BeN⁹⁺ at a bond length of 0.16: a two-sided bound from Temple's inequality, with a James–Coolidge function

Electrons 1 and 2 move around two fixed nuclei on the z axis: A, of charge 7, at z = −0.08, and B, of charge 4, at z = 0.08. Electron 1's distances from them are a₁ and b₁, electron 2's are a₂ and b₂, u is the distance between the electrons, and ∇ acts on the coordinates of both. E is the ground-state energy. In atomic units, without the constant Coulomb energy between A and B,
  H = −∇²/2 + V, with V = −7/a₁ − 7/a₂ − 4/b₁ − 4/b₂ + 1/u.
The task is to bound E from both sides, without a basis set. Proved bounds are rounded outwards at each step, starting from unrounded values, and the window comes from the printed bounds.

Use the prolate spheroidal coordinates λ₁ = (a₁ + b₁)/0.16 and μ₁ = (a₁ − b₁)/0.16, let p₁ = λ₁² − μ₁², and likewise for electron 2, so that V = 1/u − 275λ₁/(2p₁) − 275λ₂/(2p₂) + 75μ₁/(2p₁) + 75μ₂/(2p₂). The ground state is unique and positive, so it is a function of λ₁, μ₁, λ₂, μ₂ and u that is symmetric in 1 and 2. With Δ = ∇²,
  |∇λ₁|² = 625(λ₁² − 1)/(4p₁), |∇μ₁|² = 625(1 − μ₁²)/(4p₁), |∇u|² = 2, Δλ₁ = 625λ₁/(2p₁), Δμ₁ = −625μ₁/(2p₁), Δu = 4/u,
  ∇λ₁·∇u = (λ₁(p₁ − λ₂² − μ₂² + 156.25u²) + 2λ₂μ₁μ₂)/(2up₁),
  ∇μ₁·∇u = −(μ₁(−p₁ − λ₂² − μ₂² + 156.25u²) + 2λ₁λ₂μ₂)/(2up₁),
and likewise with 1 and 2 exchanged. The other products of gradients are 0.

Let E₁ be the next level among states of this form. On these states (H − E)(H − E₁) ≥ 0, as no level lies between. For a trial state with mean ⟨H⟩ < E₁ and variance σ² = ⟨H²⟩ − ⟨H⟩², that gives
  ⟨H⟩ − σ²/(E₁ − ⟨H⟩) ≤ E ≤ ⟨H⟩ (Temple's inequality).
E₁ may be replaced by a proved lower bound that is still above ⟨H⟩, but not by a variational estimate, which is too high. So first bound E₁ from below.

Leaving out the repulsion can only lower each level, and leaves sums of two orbital energies. The two orbitals have opposite angular momenta about the axis, and a larger angular momentum costs more. The lowest such state of this form is 1σ², and every other is at least as high as 1σ2σ or 1π².

To bound the orbital energies from below, let T = (k² − ∇²)/2 for one electron, and let −U be its attraction to the nuclei. By the Birman–Schwinger principle, it has as many levels below −k²/2 as kT⁻¹U has eigenvalues above k. For one nucleus of charge Z, that operator's eigenvalues are Z/n, and its eigenfunctions are the Sturmians of shell n, which are hydrogen-like orbitals that all have the exponent k. Keep the shells n ≤ N on each nucleus, and raise its other eigenvalues to Z/(N + 1). The result is the constant 11/(N + 1) plus an operator of finite rank, whose eigenvalues come from the Sturmians' overlaps, such as (1 + kR) exp(−kR) for two 1s Sturmians a distance R apart. Solving for k, separately for each parity in x and y, gives these lower bounds:
  orbital | N = 1 | N = 2 | N = 3
  1σ | −48.50 | −47.37 | −47.09
  2σ | −18.92 | −16.91 | −16.66
  1π | −15.14 | −14.63 | −14.57
Those for N = 3 were verified in interval arithmetic. They give −63.75 for 1σ2σ and −29.14 for 1π², which proves E₁ ≥ −63.75.

Now take ψ = P exp(−S), with P a polynomial and S = α(λ₁ + λ₂) + β(μ₁ + μ₂). Then
  Hψ = (WP + ∇S·∇P − ΔP/2) exp(−S), with W = V + ΔS/2 − |∇S|²/2.
If every term of P has a factor 1 + u/2 or u², the pole 1/u cancels. The variance is the mean square of Hψ/ψ − ⟨H⟩, the deviation of the local energy. The tables of regions show where that is large, but do not steer the search. Each round screens the unused terms in a fixed list of 46, with rough integrals and exponents. It shortlists the three that look best and, at random, up to three that look poorer, optimizes these more accurately, and keeps whichever gives the least σ². From round 4 on, it also keeps the runner-up, not counting near-ties, if that cuts σ² by a further 12% or so. For each state that is kept, P is optimized again after S is rounded. These rounds are only computed, and the last state is then treated rigorously.

Start with S = 0.74(λ₁ + λ₂) + 0.3(μ₁ + μ₂) and P = 1 + u/2.
Then ⟨H⟩ ≈ −88.33 and σ² ≈ 85. Temple's correction is about 85/25 ≈ 3.4.

Round 1. Of five regions, which may overlap, these have the largest shares of the variance:
  region | probability | share of σ² | mean deviation there
  an electron within 0.05 of a nucleus | 11% | 61% | −8
  μ₁μ₂ > 0.4 | 12% | 21% | −7
  μ₁μ₂ < −0.4 | 9% | 23% | −8
With the parameters that minimize σ² for each shortlisted term:
  term | its coefficient | ⟨H⟩ | σ²
  (1 + u/2)(λ₁μ₂² + λ₂μ₁²) | 0.027 | −88.50 | 23.0
  u³ | no gain (meaning under about 1%)
  (1 + u/2)(μ₁² + μ₂²) | 0.089 | −88.53 | 5.47
  (1 + u/2)(λ₁μ₁² + λ₂μ₂²) | 0.071 | −88.43 | 21.7
Keep (1 + u/2)(μ₁² + μ₂²). Rounded, S = 0.725(λ₁ + λ₂) + 0.252(μ₁ + μ₂) and P = (1 + u/2)(1 + 0.09(μ₁² + μ₂²)).
Then ⟨H⟩ ≈ −88.53 and σ² ≈ 5.5. Temple's correction is about 5.5/25 ≈ 0.22.

Round 2. Of five regions, which may overlap, these have the largest shares of the variance:
  region | probability | share of σ² | mean deviation there
  an electron within 0.05 of a nucleus | 11% | 23% | 0.3
  an electron over 0.3 from both nuclei | 17% | 21% | 1.5
  μ₁μ₂ > 0.4 | 12% | 20% | −1.5
With the parameters that minimize σ² for each shortlisted term:
  term | its coefficient | ⟨H⟩ | σ²
  u² | −0.56 | −88.56 | 2.16
  u³(μ₁³ + μ₂³) | 0.11 | −88.53 | 5.29
  u³ | −0.66 | −88.55 | 3.71
  u²(λ₁ + λ₂) | −0.056 | −88.55 | 3.46
  u³(μ₁²μ₂ + μ₁μ₂²) | no gain
  u²(λ₁μ₁ + λ₂μ₂) | 0.040 | −88.52 | 5.21
Keep u². Rounded, S = 0.715(λ₁ + λ₂) + 0.25(μ₁ + μ₂) and P = (1 + u/2)(1 + 0.09(μ₁² + μ₂²)) − 0.6u².
Then ⟨H⟩ ≈ −88.56 and σ² ≈ 2.2. Temple's correction is about 2.2/25 ≈ 0.088.

Round 3. Of five regions, which may overlap, these have the largest shares of the variance:
  region | probability | share of σ² | mean deviation there
  an electron within 0.05 of a nucleus | 11% | 36% | −0.1
  an electron over 0.3 from both nuclei | 16% | 21% | 0.4
  μ₁μ₂ > 0.4 | 13% | 20% | −0.1
With the parameters that minimize σ² for each shortlisted term:
  term | its coefficient | ⟨H⟩ | σ²
  u³(μ₁ + μ₂) | no gain
  u²(μ₁³ + μ₂³) | 0.057 | −88.56 | 1.90
  (1 + u/2)(μ₁³ + μ₂³) | 0.0072 | −88.56 | 1.66
  u³ | 0.39 | −88.56 | 1.98
  u²(λ₁² + λ₂²) | 0.0017 | −88.56 | 2.12
Keep (1 + u/2)(μ₁³ + μ₂³). Rounded, S = 0.715(λ₁ + λ₂) + 0.259(μ₁ + μ₂) and P = (1 + u/2)(1 + 0.093(μ₁² + μ₂²) + 0.007(μ₁³ + μ₂³)) − 0.6u².
Then ⟨H⟩ ≈ −88.56 and σ² ≈ 1.7. Temple's correction is about 1.7/25 ≈ 0.068.

Round 4. Of five regions, which may overlap, these have the largest shares of the variance:
  region | probability | share of σ² | mean deviation there
  an electron within 0.05 of a nucleus | 11% | 35% | 0.4
  an electron over 0.3 from both nuclei | 16% | 26% | 0.4
  μ₁μ₂ > 0.4 | 13% | 25% | 0.3
With the parameters that minimize σ² for each shortlisted term:
  term | its coefficient | ⟨H⟩ | σ²
  u⁴ | 0.28 | −88.56 | 1.54
  (1 + u/2)(λ₁² + λ₂²) | −0.0016 | −88.57 | 1.48
  (1 + u/2)(λ₁²λ₂ + λ₁λ₂²) | −0.000084 | −88.56 | 1.64
  (1 + u/2)(μ₁²μ₂ + μ₁μ₂²) | −0.0020 | −88.56 | 1.64
  (1 + u/2)(λ₁²μ₂ + λ₂²μ₁) | no gain
One more, within 2% of the best, is left out of the table.
The table's best two together give σ² ≈ 1.23.
Keep (1 + u/2)(λ₁² + λ₂²) and u⁴. Rounded, S = 0.71(λ₁ + λ₂) + 0.26(μ₁ + μ₂) and P = (1 + u/2)(1 + 0.09(μ₁² + μ₂²) + 0.007(μ₁³ + μ₂³) − 0.002(λ₁² + λ₂²)) − 0.6u² + 0.4u⁴.
Then ⟨H⟩ ≈ −88.57 and σ² ≈ 1.3. Temple's correction is about 1.3/25 ≈ 0.052.

Round 5. Of five regions, which may overlap, these have the largest shares of the variance:
  region | probability | share of σ² | mean deviation there
  an electron within 0.05 of a nucleus | 11% | 41% | 0.2
  an electron over 0.3 from both nuclei | 15% | 23% | −0.2
  μ₁μ₂ > 0.4 | 13% | 26% | 0.1
With the parameters that minimize σ² for each shortlisted term:
  term | its coefficient | ⟨H⟩ | σ²
  λ₁λ₂(1 + u/2) | no gain
  u²(μ₁ + μ₂) | 0.025 | −88.57 | 1.21
  u³(μ₁² + μ₂²) | −0.12 | −88.57 | 1.08
  u²(μ₁² + μ₂²) | −0.073 | −88.57 | 1.02
  u²(λ₁μ₂² + λ₂μ₁²) | −0.012 | −88.57 | 1.04
Keep u²(μ₁² + μ₂²). Rounded, S = 0.706(λ₁ + λ₂) + 0.26(μ₁ + μ₂) and P = (1 + u/2)(1 + 0.095(μ₁² + μ₂²) + 0.0075(μ₁³ + μ₂³) − 0.003(λ₁² + λ₂²)) − 0.5u² + 0.5u⁴ − 0.074u²(μ₁² + μ₂²).
Then ⟨H⟩ ≈ −88.57 and σ² ≈ 1.1. Temple's correction is about 1.1/25 ≈ 0.044.

Round 6. With the parameters that minimize σ² for each shortlisted term:
  term | its coefficient | ⟨H⟩ | σ²
  μ₁μ₂u² | −0.070 | −88.568 | 0.971
  (1 + u/2)(λ₁³ + λ₂³) | 0.00049 | −88.569 | 0.850
  (1 + u/2)(μ₁ + μ₂) | no gain
  u³ | 1.0 | −88.567 | 0.888
  u⁴(μ₁ + μ₂) | no gain
The table's best two together give σ² ≈ 0.656.
Keep (1 + u/2)(λ₁³ + λ₂³) and u³. Rounded, S = 0.695(λ₁ + λ₂) + 0.26(μ₁ + μ₂) and P = (1 + u/2)(1 + 0.093(μ₁² + μ₂²) + 0.007(μ₁³ + μ₂³) − 0.0074(λ₁² + λ₂²) + 0.00058(λ₁³ + λ₂³)) − 0.8u² − 0.62u⁴ − 0.09u²(μ₁² + μ₂²) + 1.2u³.
Then ⟨H⟩ ≈ −88.570 and σ² ≈ 0.68. Temple's correction is about 0.68/25 ≈ 0.027.

Round 7. Of five regions, which may overlap, these have the largest shares of the variance:
  region | probability | share of σ² | mean deviation there
  an electron within 0.05 of a nucleus | 11% | 39% | within ±0.05
  an electron over 0.3 from both nuclei | 16% | 20% | −0.1
  μ₁μ₂ > 0.4 | 13% | 23% | 0.4
With the parameters that minimize σ² for each shortlisted term:
  term | its coefficient | ⟨H⟩ | σ²
  u²(λ₁μ₂² + λ₂μ₁²) | no gain
  (1 + u/2)(μ₁²μ₂ + μ₁μ₂²) | no gain
  u²(λ₁ + λ₂) | no gain
  μ₁μ₂(1 + u/2) | −0.0046 | −88.570 | 0.621
Two more, within 2% of the best, are left out of the table.
Keep μ₁μ₂(1 + u/2). Rounded, S = 0.695(λ₁ + λ₂) + 0.26(μ₁ + μ₂) and P = (1 + u/2)(1 + 0.094(μ₁² + μ₂²) + 0.007(μ₁³ + μ₂³) − 0.007(λ₁² + λ₂²) + 0.00057(λ₁³ + λ₂³) − 0.005μ₁μ₂) − 0.9u² − 0.7u⁴ − 0.09u²(μ₁² + μ₂²) + 1.3u³.
Then ⟨H⟩ ≈ −88.570 and σ² ≈ 0.64. Temple's correction is about 0.64/25 ≈ 0.026.

Round 8. With the parameters that minimize σ² for each shortlisted term:
  term | its coefficient | ⟨H⟩ | σ²
  u²(μ₁²μ₂ + μ₁μ₂²) | no gain
  (1 + u/2)(λ₁μ₁² + λ₂μ₂²) | −0.0023 | −88.570 | 0.600
  u³(μ₁² + μ₂²) | 0.11 | −88.570 | 0.601
  (1 + u/2)(λ₁μ₁ + λ₂μ₂) | 0.0026 | −88.571 | 0.583
Keep (1 + u/2)(λ₁μ₁ + λ₂μ₂). Rounded, S = 0.695(λ₁ + λ₂) + 0.261(μ₁ + μ₂) and P = (1 + u/2)(1 + 0.094(μ₁² + μ₂²) + 0.007(μ₁³ + μ₂³) − 0.007(λ₁² + λ₂²) + 0.00055(λ₁³ + λ₂³) − 0.005μ₁μ₂ + 0.002(λ₁μ₁ + λ₂μ₂)) − 0.86u² − 0.6u⁴ − 0.09u²(μ₁² + μ₂²) + 1.2u³.
Then ⟨H⟩ ≈ −88.571 and σ² ≈ 0.59. Temple's correction is about 0.59/25 ≈ 0.024.
In one more round, the best shortlisted term cuts σ² by less than 4%, so stop here.

For the last state kept, Neumann's expansion of 1/u reduces the integrals to one dimension, where they were enclosed in interval arithmetic. One term of (Hψ)² has a factor 1/u², which that expansion can't treat. It is the square of a vector's component along the line between the electrons, and where they are close it was bounded by the whole vector's square, which adds a little to the variance. The result is ⟨H⟩ ≈ −88.57070 and σ² ≤ 0.597. Temple's correction is at most 0.597/24.8 ≤ 0.0241, which proves −88.5948 ≤ E ≤ −88.5706, a window of 0.024.